The fourth gap of the optical superlattice −8 cos 2x − 10 cos 8x

An atom on the infinite line has H = −d²/dx² + V with V = −8 cos 2x − 10 cos 8x, of period π, in recoil units. Bound the gap between bands 4 and 5.

Bounds are rounded outwards (lower ones down, upper ones up). Percentages, and bounds on the gap for this V, come from the printed numbers.

V is even, so by Floquet theory gap n lies between the levels aₙ and bₙ that grow out of cos nx and sin nx. Here they are a₄ and b₄, of period π. Adding the amplitudes gives V ≥ v = −18.

a₄ is the third level among 1, cos 2x, cos 4x, …, where
V × 1 = −8 cos 2x − 10 cos 8x
V cos 2x = −4 − 4 cos 4x − 5 cos 6x − 5 cos 10x
V cos 4x = −4 cos 2x − 5 cos 4x − 4 cos 6x − 5 cos 12x
Twice the mean of f(H − E)g, for f and g up to cos 4x, is the matrix

  [−2E, −8, 0]
  [−8, 4 − E, −4]
  [0, −4, 11 − E]

At E = 13.32 its pivots in Gaussian elimination (exact in sign) are −26.6, −6.92 and −0.00706. As three are negative, min–max gives a₄ < 13.32. On the omitted waves H − E ≥ q² + v − E, where q ≥ 6 is the wave number. So the Schur complement is at least the matrix minus Σ uuᵀ/(q² + v − E), with u each wave's column of couplings. For the lower bound take E = 12.89:

omitted | u | denominator
cos 6x | (0, −5, −4) | 36 − 18 − 12.89 = 5.11
cos 8x | (−10, 0, 0) | 64 − 18 − 12.89 = 33.11
cos 10x | (0, −5, 0) | 100 − 18 − 12.89 = 69.11
cos 12x | (0, 0, −5) | 144 − 18 − 12.89 = 113.11

The entries that change are
(1, 1): −25.78 − 100/33.11 ≈ −28.8002
(2, 2): −8.89 − 25/5.11 − 25/69.11 ≈ −14.1441
(2, 3): −4 − 20/5.11 ≈ −7.9139
(3, 3): −1.89 − 16/5.11 − 25/113.11 ≈ −5.2421

The pivots become −28.8, −11.9 and 0.0112. As only two are negative, a₄ ≥ 12.89.

b₄ is the second level among sin 2x, sin 4x, sin 6x, …, where
V sin 2x = −4 sin 4x + 5 sin 6x − 5 sin 10x
V sin 4x = −4 sin 2x + 5 sin 4x − 4 sin 6x − 5 sin 12x
V sin 6x = 5 sin 2x − 4 sin 4x − 4 sin 8x − 5 sin 14x
Up to sin 6x the matrix is

  [4 − E, −4, 5]
  [−4, 21 − E, −4]
  [5, −4, 36 − E]

At E = 20.39 its pivots are −16.4, 1.59 and −0.0447. As two are negative, b₄ < 20.39. For the lower bound take E = 20.1:

omitted | u | denominator
sin 8x | (0, 0, −4) | 64 − 18 − 20.1 = 25.9
sin 10x | (−5, 0, 0) | 100 − 18 − 20.1 = 61.9
sin 12x | (0, −5, 0) | 144 − 18 − 20.1 = 105.9
sin 14x | (0, 0, −5) | 196 − 18 − 20.1 = 157.9

The entries that change are
(1, 1): −16.1 − 25/61.9 ≈ −16.503877
(2, 2): 0.9 − 25/105.9 ≈ 0.663928
(3, 3): 15.9 − 16/25.9 − 25/157.9 ≈ 15.123911

The pivots become −16.5, 1.63 and 0.00880. As only one is negative, b₄ ≥ 20.1.

So 6.78 ≤ b₄ − a₄ ≤ 7.5. With other numbers of waves in each sector:

waves | a₄ | b₄ | uncertainty/gap | time
3 | [12.89, 13.32] | [20.10, 20.39] | 10% | 2 ms
4 | [12.95, 13.29] | [20.12, 20.36] | 8.1% | 6 ms
5 | [12.99, 13.24] | [20.12, 20.36] | 6.9% | 7 ms
6 | [13.01, 13.17] | [20.155, 20.173] | 2.5% | 3 ms
7 | [13.03601, 13.03690] | [20.15724, 20.15748] | 0.016% | 7 ms
8 | [13.03607, 13.03631] | [20.15725, 20.15737] | 0.0051% | 6 ms
9 | [13.03608, 13.03621] | [20.15725, 20.15736] | 0.0034% | 2 ms
10 | [13.036088, 13.036153] | [20.1572567, 20.1572620] | 0.00099% | 7 ms

The gap therefore lies in [7.1211037, 7.1211740]. Against b₄ ≈ 20.1573, the upper bound from three waves, 20.3863, is 0.2290 too high and the lower one, 20.1007, is 0.0566 too low. Using the smallest denominator throughout would leave it 0.7623 too low. Aronszajn's projection of V − v on the same waves leaves it 0.0501 too low.

Perturbatively, a₄ − b₄ is about twice the amplitude for scattering from wave number −4 to 4. Keeping only forward steps:
−4 → −2 → 0 → 2 → 4: (−4)×(−4)×(−4)×(−4)/(12×16×12) ≈ 0.111
−4 → 4: −5
Twice their sum is about −9.78, which is 1.37 times the true value.

Changing one amplitude:

amplitude of cos 8x | a₄ − b₄
10 | [7.68, 7.69]
0 | [0.197, 0.198]
−5 | [−3.45, −3.44]
−10 | [−7.13, −7.12]
−20 | [−14.8, −14.7]
−30 | [−22.8, −22.7]

The change of sign proves that gap 4 closes for some amplitude between −5 and 0.